Ground-state bootstrap of an anharmonic well in a magnetic field

A spinless particle of unit mass and charge moves in ℝ², with ħ = 1, in a uniform field B = 1 across the plane. H = ½(p − A)² + V, with A = ½B(−y, x) and
  V = −2x² + 0.5x⁴ + 0.1y⁴ + 0.5x²y.
Bound the ground energy E₀ on both sides.

Bounds, including those on V and trial energies, are rounded outwards (lower ones down, upper ones up). Widths, growth factors and percentages come from the printed numbers, and keep two significant digits.

Expanded,
  H = 0.5p_x² + 0.5p_y² − 0.5xp_y + 0.5yp_x + 0.5x⁴ + 0.1y⁴ + 0.5x²y − 1.875x² + 0.125y².
Means are averaged over the symmetry x → −x with complex conjugation. The equations of motion are
  i[H, x] = p_x + 0.5y
  i[H, y] = p_y − 0.5x
  i[H, p_x] = 0.5p_y − 2x³ − xy + 3.75x
  i[H, p_y] = −0.5p_x − 0.4y³ − 0.5x² − 0.25y
and stationarity gives
  O = x: ⟨p_x⟩ + 0.5⟨y⟩ = 0
  O = p_y: −0.5⟨p_x⟩ − 0.4⟨y³⟩ − 0.5⟨x²⟩ − 0.25⟨y⟩ = 0
  O = xy: ⟨xp_y⟩ + ⟨yp_x⟩ − 0.5⟨x²⟩ + 0.5⟨y²⟩ = 0
  O = xp_x: ⟨p_x²⟩ + 0.5⟨xp_y⟩ + 0.5⟨yp_x⟩ − 2⟨x⁴⟩ − ⟨x²y⟩ + 3.75⟨x²⟩ = 0
  O = yp_y: ⟨p_y²⟩ − 0.5⟨xp_y⟩ − 0.5⟨yp_x⟩ − 0.4⟨y⁴⟩ − 0.5⟨x²y⟩ − 0.25⟨y²⟩ = 0
No operator lowers the ground energy, so ⟨O†[H, O]⟩ ≥ 0:
  O = x − iy: −⟨xp_y⟩ + ⟨yp_x⟩ + 0.5⟨x²⟩ + 0.5⟨y²⟩ + 1 ≥ 0
  O = p_x + ip_y: −0.5⟨p_x²⟩ − 0.5⟨p_y²⟩ + 2⟨x³p_y⟩ − 0.4⟨y³p_x⟩ − 0.5⟨x²p_x⟩ + ⟨xyp_y⟩ − 3.75⟨xp_y⟩ − 0.25⟨yp_x⟩ + 3⟨x²⟩ + 0.6⟨y²⟩ + 0.5⟨y⟩ − 1.75 ≥ 0
  O = p_x − ip_y: 0.5⟨p_x²⟩ + 0.5⟨p_y²⟩ − 2⟨x³p_y⟩ + 0.4⟨y³p_x⟩ + 0.5⟨x²p_x⟩ − ⟨xyp_y⟩ + 3.75⟨xp_y⟩ + 0.25⟨yp_x⟩ + 3⟨x²⟩ + 0.6⟨y²⟩ + 0.5⟨y⟩ − 1.75 ≥ 0
  O = p_x − ix: −⟨p_x²⟩ + 0.5⟨xp_y⟩ − 0.5⟨yp_x⟩ − 2⟨x⁴⟩ − ⟨x²y⟩ + 6.75⟨x²⟩ + 0.5⟨y⟩ − 1.375 ≥ 0
  O = p_y − iy: −⟨p_y²⟩ + 0.5⟨xp_y⟩ − 0.5⟨yp_x⟩ − 0.4⟨y⁴⟩ − 0.5⟨x²y⟩ + 0.35⟨y²⟩ + 0.625 ≥ 0
Products of x and p are Weyl-ordered.

The lowest Landau level and V ≥ −3.276, which a sum of squares proves, give E₀ ≥ −2.776. With mixed moments, H equals −2.4 + v†Gv, where the positive pivots of G's Gaussian elimination show that it is a sum of squares:
  v = (ip_y, p_x, y², x², y, ix, 1), G = [0.5, 0.258, −0.148, 0.143, 0.359, −0.25, 0.212; 0.258, 0.5, 0, 0, 0.25, −0.198, 0; −0.148, 0, 0.1, 0, 0, 0.0596, −0.201; 0.143, 0, 0, 0.5, 0.25, −0.0577, −1.01; 0.359, 0.25, 0, 0.25, 0.527, −0.191, −0.148; −0.25, −0.198, 0.0596, −0.0577, −0.191, 0.145, −0.085; 0.212, 0, −0.201, −1.01, −0.148, −0.085, 2.957], pivots ≈ 0.50, 0.37, 0.040, 0.36, 0.042, 0.0070, 0.053
So E₀ ≥ −2.4.

By themselves, squares O†O with O above weight 2 add nothing, since their leading terms can't cancel. They count in the rows that impose both ⟨O†O⟩ ≥ 0 and ⟨O†[H, O]⟩ ≥ 0. The weights are 1 for x and y and 2 for each momentum. The table has the least and greatest ⟨H⟩ that the constraints allow, for all O up to a weight, from exactly checked semidefinite duals. The width between them is relative to E₀ − min V ≈ 2.29.

constraints | free moments | lower | upper | width | seconds
squares only | 16 | −2.32 | none | — | 0.02
both, weight 2 | 13 | −2.32 | 0.04 | 1.0 | 0.04
both, weight 3 | 27 | −1.14 | −0.35 | 0.34 | 0.1
both, weight 4 | 43 | −0.9890 | −0.932 | 0.025 | 0.4
both, weight 5 | 70 | −0.98160 | −0.968 | 0.0059 | 2
both, weight 6 | 99 | −0.9812478 | −0.98036 | 3.9×10⁻⁴ | 10
both, weight 7 | 143 | −0.98124275 | −0.98124211 | 2.8×10⁻⁷ | 65

A trial state with 46 oscillator states a mode gives E₀ ≤ −0.98124270. With constraints left out at weight 5, each bound's distance from the opposite end of the best interval, [−0.98124275, −0.98124270], grows by the factor in brackets:

restriction | lower | upper
momenta appear in no product | −1.27 (×810) | −0.21 (×58)
no product of two momenta | −0.9903 (×25) | −0.920 (×4.6)
no O above weight 2 mixes variables | −1.003 (×61) | −0.86 (×9.2)
⟨O†[H, O]⟩ ≥ 0 only to weight 4, stationarity kept | −0.9890 (×22) | −0.932 (×3.7)
⟨O†O⟩ only to weight 4 | −0.9825 (×3.5) | −0.964 (×1.3)

With ⟨H⟩ at most the trial state's energy, the constraints bound other means, beside uncertified values.

mean of | certified at weight 5 | an optimum with squares only
L = xp_y − yp_x | [1.6033, 1.6082] | 1.80
x² + y² | [3.8315, 3.8362] | 4.64
y | [−1.13466, −1.13390] | −1.30
x² − y² | [0.4916, 0.4930] | 0.68
(x² + y²)² | [18.894, 18.927] | 23.51

The trial states (x + iy)ᵐ exp(−(x² + y²)/4v) have energies
  m = 0: 0.25/v − 1.75v + 1.8v² ≤ 0.008 at v = 0.65
  m = 1: 0.5/v − 0.5 − 3.5v + 5.4v² ≤ 0.100 at v = 0.51
At B = 0, weight 5 and a trial state put the ground energy in [−1.07083, −1.07033], so the diamagnetic shift is in [0.089087, 0.089588]. Keeping the zero-field state adds B²⟨x² + y²⟩/8 ≈ 0.462, which is 420% above the shift's upper bound. In other fields, at weight 5:

B | E₀ | ⟨xp_y − yp_x⟩
0.5 | [−1.046, −1.023] | [0.741, 0.814]
1.5 | [−0.8945, −0.8890] | [2.564, 2.609]
2 | [−0.7895, −0.7875] | [3.552, 3.570]